A Delsarte–Yudin test of the roots of D₇ as a ground state of 1/r on S⁶

N = 84 classical particles lie on the unit sphere in ℝ⁷, and r is the chord between two. The energy E sums 1/r over all 3486 pairs, and E₀ is its minimum. The candidate is the vectors in ℝ⁷ with 2 entries ±1 and any others 0, normalized.

Bounds are rounded outwards (lower ones down, upper ones up). Unlike other decimals, differences from a bound (also as percentages) use its printed value.

A vector that shares j nonzero positions with a given one, i of them with the opposite sign, can be chosen in C(2, j) C(j, i) C(5, 2 − j) 2^(2 − j) ways, and the inner product is (j − 2i)/2.

With t = x·y = 1 − r²/2, a pair has f(t) = 1/(2 − 2t)^(1/2). The zonal polynomials of S⁶ are P₁ = t, P₂ = (7t² − 1)/6, P₃ = (3t³ − t)/2, P₄ = (33t⁴ − 18t² + 1)/16, P₅ = (143t⁵ − 110t³ + 15t)/48, P₆ = (143t⁶ − 143t⁴ + 33t² − 1)/32, … Decimals are calculated from unrounded values, and then rounded.
t | partners n | f | P₂ | P₃ | P₄ | P₅
−1 | 1 | 0.5 | 1 | −1 | 1 | −1
−1/2 | 20 | 0.5773503 | 1/8 | 1/16 | −23/256 | 19/512
0 | 42 | 0.7071068 | −1/6 | 0 | 1/16 | 0
1/2 | 20 | 1 | 1/8 | −1/16 | −23/256 | −19/512
So E/N = ½ Σ n f = 30.87275. The candidate's structure factors S_k = 1 + Σ n P_k are S₁ = 0, S₂ = 0, S₃ = 0, S₄ = 33/32, S₅ = 0, S₆ = 351/256, so it's a 3-design. Any configuration's S_k are sums of squares, and for h = Σ c_k P_k,
2E/N = 84c₀ − h(1) + Σ n (f − h) + Σ_(k≥1) c_k S_k.
A bound needs h ≤ f and c₁, c₂, … ≥ 0.

Interpolating f at its own −1, −1/2, −1/2, 0, 0, 1/2, 1/2 gives Newton coefficients 0.5, 0.1547005, 0.0754991, 0.05862677, 0.04928296, 0.07946178, 0.1357329, and h = 0.7583259 + 0.4649815 P₁ + 0.3703239 P₂ + 0.2822396 P₃ + 0.183211 P₄ + 0.09501351 P₅ + 0.03037379 P₆. It proves E₀/N ≥ 30.7574, and misses the candidate by (c₄S₄ + c₆S₆)/2 ≈ 0.115.

In an ideal 5-design, the 83 partners would have Σt = −1, Σt² = 11, Σt³ = −1, Σt⁴ = 3, Σt⁵ = −1. Gauss quadrature puts them at the roots of 21t³ + 9t² − 5t − 1, that is at −0.6765, −0.1689, 0.4168, with weights 9.74, 42.59, 30.67. Let h touch f nearby. The divided differences of f at −2/3, −2/3, −1/5, −1/5, 2/5, 2/5 are
order 0: 0.5477226, 0.5477226, 0.6454972, 0.6454972, 0.9128709, 0.9128709
order 1: 0.1643168, 0.2095171, 0.2689572, 0.4456228, 0.7607258
order 2: 0.09685795, 0.1273715, 0.2944428, 0.5251716
order 3: 0.06538618, 0.1566293, 0.384548
order 4: 0.08554044, 0.2136737
order 5: 0.120125
Newton's products expand as
t + 2/3 = 2/3 + P₁
(t + 2/3)² = 37/63 + (4/3) P₁ + (6/7) P₂
(t + 2/3)²(t + 1/5) = 97/315 + (47/45) P₁ + (46/35) P₂ + (2/3) P₃
(t + 2/3)²(t + 1/5)² = 332/1575 + (182/225) P₁ + (7738/5775) P₂ + (52/45) P₃ + (16/33) P₄
(t + 2/3)²(t + 1/5)²(t − 2/5) = 82/2625 + (6868/37125) P₁ + (4548/9625) P₂ + (6398/8775) P₃ + (64/99) P₄ + (48/143) P₅
So h = 0.7560705 + 0.4531684 P₁ + 0.3403354 P₂ + 0.2300226 P₃ + 0.1191307 P₄ + 0.04032167 P₅. The slack f − h = (t + 2/3)²(t + 1/5)²(t − 2/5)² f⁽⁶⁾(ξ)/720 is nonnegative, like every derivative of f. Hence E₀/N ≥ (84c₀ − h(1))/2 ≈ (84 × 0.7560705 − 1.939049)/2, and
30.7854 ≤ E₀/N ≤ 30.8728.

These bounds differ by 0.0874, which is 12% of the 0.746 saved over random positions. Of the slack, 4.6% comes from t = −1, 1.7% from t = −1/2, 7.5% from t = 0, 15.8% from t = 1/2 and 70.4% from S₄. The candidate is not a ground state: numerical descent reaches a verified E/N ≤ 30.7977, which is below the candidate's E/N by 0.0751, or 86% of the gap. So 30.7854 ≤ E₀/N ≤ 30.7977.

Lower degrees give 29.1 (degree 1, contacts at −0.012), 30.05 (degree 2, contacts at −1, 0.122), 30.65 (degree 3, contacts at −0.404, 0.325) and 30.75 (degree 4, contacts at −1, −0.292, 0.381).